Ising model on the checkerboard lattice, with J₁, J₂, J₂′, J₄, J₅ and h

The infinite checkerboard lattice consists of the integer points (x, y) with x + y odd, with metric R² = x² + y². Only symmetries that also keep the grid of points with x and y both even count. Each site has a spin σ = ±1, and H = Σ J σᵢσⱼ − Σ h σᵢ, counting each pair once, with couplings labelled by symmetry class.

class | R² | example | pairs per site
1 | 2 | (1,0) to (0,1) | 2
2 | 4 | (−1,0) to (1,0) | 1
2′ | 4 | (0,1) to (2,1) | 1
4 | 10 | (3,0) to (0,1) | 4
5 | 16 | (−3,0) to (1,0) | 1

Bound the ground-state energy per site, E₀, for (J₁, J₂, J₂′, J₄, J₅, h) = (−3, −1, 1, 1, 1, 1), (4, 2, 3, 1, 4, 3), (5, 2, −2, −1, 1, 13), (5, 1, 1, 1, 1, 23) and (−20, −7, 13, 8, −9, 15).

With spatial averages M = ⟨σ⟩ and C = ⟨σᵢσⱼ⟩, the energy per site is E = 2J₁C₁ + J₂C₂ + J₂′C₂′ + 4J₄C₄ + J₅C₅ − hM. An inequality that holds in every state of a small cluster can be averaged over all the cluster's symmetry images. That makes it a linear constraint on these moments in any configuration, periodic or not. Below, a, b, c, … are the values on a cluster's sites, in order, and brackets give the classes of their pairs. Each step adds a constraint that the last optimum violates, and minimizes E again. The steps were picked from a wider search, with the final certificate known.

For (−3, −1, 1, 1, 1, 1), E = −M − 6C₁ − C₂ + C₂′ + 4C₄ + C₅. Term by term, E ≥ −14 at the moments (M, C₁, C₂, C₂′, C₄, C₅) = (1, 1, 1, −1, −1, −1).
On the pair a (−3,0), b (1,0) [in class 5], L₁ = ⟨(1−a)(1−b)⟩ = 1 − 2M + C₅ ≥ 0. It was −2 at the last optimum; now linear programming gives E ≥ −13 at (0, 1, 1, −1, −1, −1).
On the right triangle a (1,0), b (0,1), c (2,1) [ab, ac in class 1; bc in 2′], ⟨(b+c−a)²⟩ = 3 − 4C₁ + 2C₂′ ≥ 1, as the sum is odd, so L₂ = 1 − 2C₁ + C₂′ ≥ 0. It was −2; now E ≥ −11 at (0, 1, 1, 1, −1, −1).
On (1,0), (−2,1), (0,1) [ac in 1; bc in 2′; ab in 4], (a+b−c)² ≥ 1 gives L₃ = 1 − C₁ − C₂′ + C₄ ≥ 0. It was −2; now E ≥ −25/3 at (0, 1/3, 1, −1/3, −1, −1).
On (1,0), (−2,1), (1,2) [ac in 2′; ab, bc in 4], (a+b+c)² ≥ 1 gives L₄ = 1 + C₂′ + 2C₄ ≥ 0. It was −4/3; now E ≥ −7 at (0, 1/2, 1, 0, −1/2, −1).
On (−1,0), (1,0), (3,0) [ab, bc in 2; ac in 5], (a−b+c)² ≥ 1 gives L₅ = 1 − 2C₂ + C₅ ≥ 0. It was −2; now E ≥ −6 at (1, 1/2, 1, 0, −1/2, 1).
The certificate is E + 6 = (1/2)L₁ + 2L₂ + 2L₃ + L₄ + (1/2)L₅, in which no term is negative. From above, a search of periodic cells suggests σ = −1 only where x − y ≡ 1, 3 mod 8 (8-site cell). Per cell 4 of 16, 4 of 8, 4 of 8, 24 of 32 and 8 of 8 pairs are antiparallel, and the moments are (0, 1/2, 0, 0, −1/2, −1), so E₀ = −6.
Relative to the ordering energy (a uniformly random configuration’s energy minus this one’s), 6, the gap went 133%, 117%, 83%, 39%, 17%, 0, and dropping one constraint reopens it to 17% (L₁), 44% (L₂), 67% (L₃), 22% (L₄) or 17% (L₅). The simpler choice of σ = −1 only where x − y ≡ 0 mod 3 (6-site cell) has moments (1/3, 1/3, −1/3, −1/3, −1/3, −1/3), so the certificate's nonzero terms are L₃ = 2/3 and L₅ = 4/3, and it lies 2·(2/3) + (1/2)·(4/3) = 2 above the lower bound.

For (4, 2, 3, 1, 4, 3), E = −3M + 8C₁ + 2C₂ + 3C₂′ + 4C₄ + 4C₅. With L₁ to L₅, E ≥ −17 at (0, −1, −1, −1, 0, −1).
On the sites of L₂, (a+b+c)² ≥ 1 gives L₆ = 1 + 2C₁ + C₂′ ≥ 0. It was −2; now E ≥ −15 at (0, −1, −1, 1, −1, −1).
On (−3,0), (1,0), (0,1) [bc in 1; ac in 4; ab in 5], (a+b+c)² ≥ 1 gives L₇ = 1 + C₁ + C₄ + C₅ ≥ 0. It was −2; now E ≥ −10 at (1, −1, −1, 1, −1, 1).
On (1,0), (0,1) [in class 1], L₈ = ⟨(1−a)(1−b)⟩ = 1 − 2M + C₁ ≥ 0. It was −2; now E ≥ −28/3 at (1/3, −1/3, −1, −1/3, −1/3, −1/3).
On the sites of L₅, (a+b+c)² ≥ 1 gives L₉ = 1 + 2C₂ + C₅ ≥ 0. It was −4/3; now E ≥ −8 at (1/3, −1/3, −1/3, −1/3, −1/3, −1/3).
On the square a (1,0), b (0,1), c (2,1), d (1,2) [ab, ac, bd, cd in 1; ad, bc in 2′], ⟨(a+b+c+d−1)²⟩ = 5 − 8M + 8C₁ + 4C₂′ ≥ 1, so L₁₀ = 1 − 2M + 2C₁ + C₂′ ≥ 0. It was −2/3; now E ≥ −7 at (0, −1, −1, 1, −1, 1).
The certificate is E + 7 = (1/2)L₄ + L₆ + 3L₇ + L₉ + (3/2)L₁₀. Take σ = −1 only at (3,−2), (5,−2), (0,−1), (4,−1), (−1,0), (1,0), (0,1), (4,1), (3,2), (5,2), (−2,3), (2,3), (−1,4), (1,4), (−2,5), (2,5), with periods (8,0), (0,8) (32-site 4×4 cell). Per cell 32 of 64, 16 of 32, 32 of 32, 64 of 128 and 32 of 32 pairs are antiparallel, and the moments are (0, 0, 0, −1, 0, −1), so E₀ = −7.
Relative to the ordering energy, 7, the gap went 143%, 114%, 43%, 33%, 14%, 0, and dropping one constraint reopens it to 14% (L₄), 29% (L₆), 86% (L₇), 29% (L₉) or 14% (L₁₀). The simpler choice of σ = −1 only where 3x + y ≡ 1, 3 mod 8 (8-site cell) has moments (0, −1/2, 0, 0, 1/2, −1), so the certificate's nonzero term is L₄ = 2, and it lies (1/2)·2 = 1 above the lower bound.

For (5, 2, −2, −1, 1, 13), E = −13M + 10C₁ + 2C₂ − 2C₂′ − 4C₄ + C₅. With L₁ to L₁₀, E ≥ −17 at (0, −1, −1, 1, 1, 1).
On the sites of L₃, (a−b+c)² ≥ 1 gives L₁₁ = 1 + C₁ − C₂′ − C₄ ≥ 0. It was −2; now E ≥ −23/2 at (1/2, 0, −1, 0, 1, 1).
On (0,−1), (3,0), (0,1) [ac in 2; ab, bc in 4], (a−b+c)² ≥ 1 gives L₁₂ = 1 + C₂ − 2C₄ ≥ 0. It was −2; now E ≥ −32/3 at (1/3, −1/3, −1/3, 1/3, 1/3, −1/3).
On the square a (0,−1), b (−1,0), c (1,0), d (0,1) [ab, ac, bd, cd in 1; ad, bc in 2], ⟨(a+b+c+d−1)²⟩ = 5 − 8M + 8C₁ + 4C₂ ≥ 1, so L₁₃ = 1 − 2M + 2C₁ + C₂ ≥ 0. It was −2/3; now E ≥ −49/5 at (2/5, −1/5, 1/5, 1/5, 3/5, −1/5).
On a (0,−1), b (1,0), c (3,0), d (0,1) [ab, bd in 1; ad, bc in 2; ac, cd in 4], ⟨(a+b−c+d−1)²⟩ = 5 − 4M + 4C₁ − 4C₄ ≥ 1, so L₁₄ = 1 − M + C₁ − C₄ ≥ 0. It was −1/5; now E ≥ −19/2 at (1/2, 0, 0, 1/2, 1/2, 0).
The certificate is E + 19/2 = L₁ + 3L₈ + 2L₁₁ + (1/4)L₁₂ + (7/4)L₁₃ + (3/2)L₁₄. Take σ = −1 only at (3,0), (−2,1), (0,1), (3,2), with periods (4,4), (4,−4) (16-site 2√2×2√2 cell). Per cell 16 of 32, 8 of 16, 4 of 16, 16 of 64 and 8 of 16 pairs are antiparallel, which matches the optimum, so E₀ = −19/2.
Relative to the ordering energy, 19/2, the gap went 79%, 21%, 12%, 3.2%, 0, and dropping one constraint reopens it to 11% (L₁), 26% (L₈), 12% (L₁₁), 5.3% (L₁₂), 12% (L₁₃) or 3.2% (L₁₄). For general couplings the multipliers are J₅ on L₁, h − 2J₁ − J₂′ − 2J₅ on L₈, −J₂′ on L₁₁, (2J₂ + h − 4J₁ − J₂′ − 4J₄ − 2J₅)/4 on L₁₂, (4J₁ + 2J₂ + J₂′ + 4J₄ + 2J₅ − h)/4 on L₁₃ and (4J₁ − 2J₂ + 3J₂′ − 4J₄ + 2J₅ − h)/2 on L₁₄. Varying h alone, the proof holds for 12 ≤ h ≤ 16.

For (5, 1, 1, 1, 1, 23), E = −23M + 10C₁ + C₂ + C₂′ + 4C₄ + C₅. With L₁ to L₁₄, E ≥ −57/4 at (3/4, 1/2, −1/2, 0, −1/2, 1/2).
On (3,0), (0,1) [in class 4], L₁₅ = ⟨(1−a)(1−b)⟩ = 1 − 2M + C₄ ≥ 0. It was −1; now E ≥ −12 at (1/3, −1/3, 1/3, 1/3, −1/3, −1/3).
On a (−1,0), b (3,0), c (0,1), d (2,1) [ac, bd in 1; cd in 2′; ad, bc in 4; ab in 5], ⟨(a+b+c+d−1)²⟩ = 5 − 8M + 4C₁ + 2C₂′ + 4C₄ + 2C₅ ≥ 1, so L₁₆ = 2 − 4M + 2C₁ + C₂′ + 2C₄ + C₅ ≥ 0. It was −2/3; now E ≥ −23/2 at (1/2, 0, 0, 0, 0, 0).
On a (−1,0), b (1,0), c (3,0), d (0,1), e (2,1) [ad, bd, be, ce in 1; ab, bc in 2; de in 2′; ae, cd in 4; ac in 5], ⟨(a+b+c+d+e−2)²⟩ = 9 − 20M + 8C₁ + 4C₂ + 2C₂′ + 4C₄ + 2C₅ ≥ 1, so L₁₇ = 4 − 10M + 4C₁ + 2C₂ + C₂′ + 2C₄ + C₅ ≥ 0. It was −1; now E ≥ −34/3 at (1/3, −1/3, 1/3, 1/3, −1/3, 1/3).
The certificate is E + 34/3 = (19/3)L₈ + (2/3)L₁₃ + 2L₁₅ + (5/6)L₁₆ + (1/6)L₁₇. Take σ = −1 only where 2x + y ≡ 1, 3 mod 6 (6-site cell). Per cell 8 of 12, 2 of 6, 2 of 6, 16 of 24 and 2 of 6 pairs are antiparallel, which matches the optimum, so E₀ = −34/3.
Relative to the ordering energy, 34/3, the gap went 26%, 5.9%, 1.5%, 0, and dropping one constraint reopens it to 17% (L₈), 5.9% (L₁₃), 10% (L₁₅), 3.7% (L₁₆) or 1.5% (L₁₇). For general couplings the multipliers are (2J₁ − 4J₂ − 4J₂′ − 8J₄ + 2J₅ + h)/3 on L₈, J₂′ − J₅ on L₁₀, (4J₁ + J₂ − 2J₂′ + 8J₄ − 2J₅ − h)/3 on L₁₃, 4J₄ − 2J₅ on L₁₅, (4J₁ − 2J₂ − 2J₂′ + 8J₄ + 4J₅ − h)/6 on L₁₆ and (2J₂ + 2J₂′ + 2J₅ + h − 4J₁ − 8J₄)/6 on L₁₇. Varying h alone, the proof holds for 22 ≤ h ≤ 25. Below 22 the structure is beaten by σ = −1 only where x ≡ 0 mod 2 (2-site cell), with moments (0, −1, 1, 1, −1, 1). Above 25 it is beaten by σ = −1 only where 2x + y ≡ 1, 3 mod 8 (8-site cell), with moments (1/2, 0, 1/2, 0, 0, 0).

For (−20, −7, 13, 8, −9, 15), E = −15M − 40C₁ − 7C₂ + 13C₂′ + 32C₄ − 9C₅. With L₁ to L₁₇, E ≥ −223/4 at (1/4, 1/2, 1, 0, −1/2, 1).
On the sites of L₇, (a−b+c)² ≥ 1 gives L₁₈ = 1 − C₁ + C₄ − C₅ ≥ 0. It was −1; now E ≥ −173/4 at (1/4, 1/2, 1/2, 0, −1/2, 0).
On (1,0), (3,0), (0,1) [ac in 1; ab in 2; bc in 4], (b+c−a)² ≥ 1 gives L₁₉ = 1 − C₁ − C₂ + C₄ ≥ 0. It was −1/2; now E ≥ −159/4 at (1/4, 1/2, 0, 0, −1/2, 0).
On a (0,−1), b (−3,0), c (1,0), d (0,1) [ac, cd in 1; ad in 2; ab, bd in 4; bc in 5], ⟨(a+b−c+d−1)²⟩ = 5 − 4M − 4C₁ + 2C₂ + 4C₄ − 2C₅ ≥ 1, so L₂₀ = 2 − 2M − 2C₁ + C₂ + 2C₄ − C₅ ≥ 0. It was −1/2; now E ≥ −116/3 at (1/3, 1/3, 1/3, −1/3, −1/3, 1/3).
On a (0,−1), b (2,−1), c (4,−1), d (1,0), e (3,0), f (0,1), g (4,1), k (1,2), l (3,2), m (0,3), o (2,3), p (4,3), add these lines, whose means follow the arrows:
  −(d + e + k + l) − 2(a + b + c + m + o + p) → −16M
  −(bd + be + ko + lo) − 4(ad + ce + km + lp) − 6(df + eg + fk + gl) → −44C₁
  −8(de + kl) → −16C₂
  2(ab + bc + dk + el + mo + op) → 12C₂′
  5(dg + ef + fl + gk) + 4(ak + cl + dm + ep) + 2(ae + cd + kp + lm) + bk + bl + do + eo → 48C₄
  −4(am + cp) → −8C₅
  bf + bg + fo + go − 2(dl + ek) → 0, in a further class 3, with R² = 8
  2(ac + mp) − 4fg → 0, in a further class 5′, with R² = 16
Over 2¹² states the least sum is −40, so L₂₁ = 10 − 4M − 11C₁ − 4C₂ + 3C₂′ + 12C₄ − 2C₅ ≥ 0. It was −2; now E ≥ −35 at (2/5, 1/5, 1/5, −3/5, −1/5, 3/5).
On (0,1), (2,1) [in class 2′], L₂₂ = ⟨(1−a)(1−b)⟩ = 1 − 2M + C₂′ ≥ 0. It was −2/5; now E ≥ −310/9 at (5/9, 5/9, 5/9, 1/9, 1/9, 5/9).
The certificate is E + 310/9 = (91/18)L₂ + (28/9)L₁₈ + (2/9)L₁₉ + (5/3)L₂₀ + (19/9)L₂₁ + (29/18)L₂₂. Take σ = −1 only at (0,−1), (−1,0), (1,0), (0,1), with periods (6,0), (0,6) (18-site 3×3 cell). Per cell 8 of 36, 4 of 18, 8 of 18, 32 of 72 and 4 of 18 pairs are antiparallel, which matches the optimum, so E₀ = −310/9.
Relative to the ordering energy, 310/9, the gap went 62%, 26%, 15%, 12%, 1.6%, 0, and dropping one constraint reopens it to 29% (L₂), 3.4% (L₁₈), 2.6% (L₂₀), 12% (L₂₁) or 1.6% (L₂₂). Dropping just L₁₉ costs nothing. As C₂ = 5/9 + (1/18)L₂ − (7/18)L₁₈ − (23/18)L₁₉ + (1/6)L₂₀ + (1/9)L₂₁ − (7/18)L₂₂, any configuration within ε of E₀ has 5/9 − (23/4)ε ≤ C₂ ≤ 5/9 + (1/10)ε.

The searches whose results were kept took 1 s.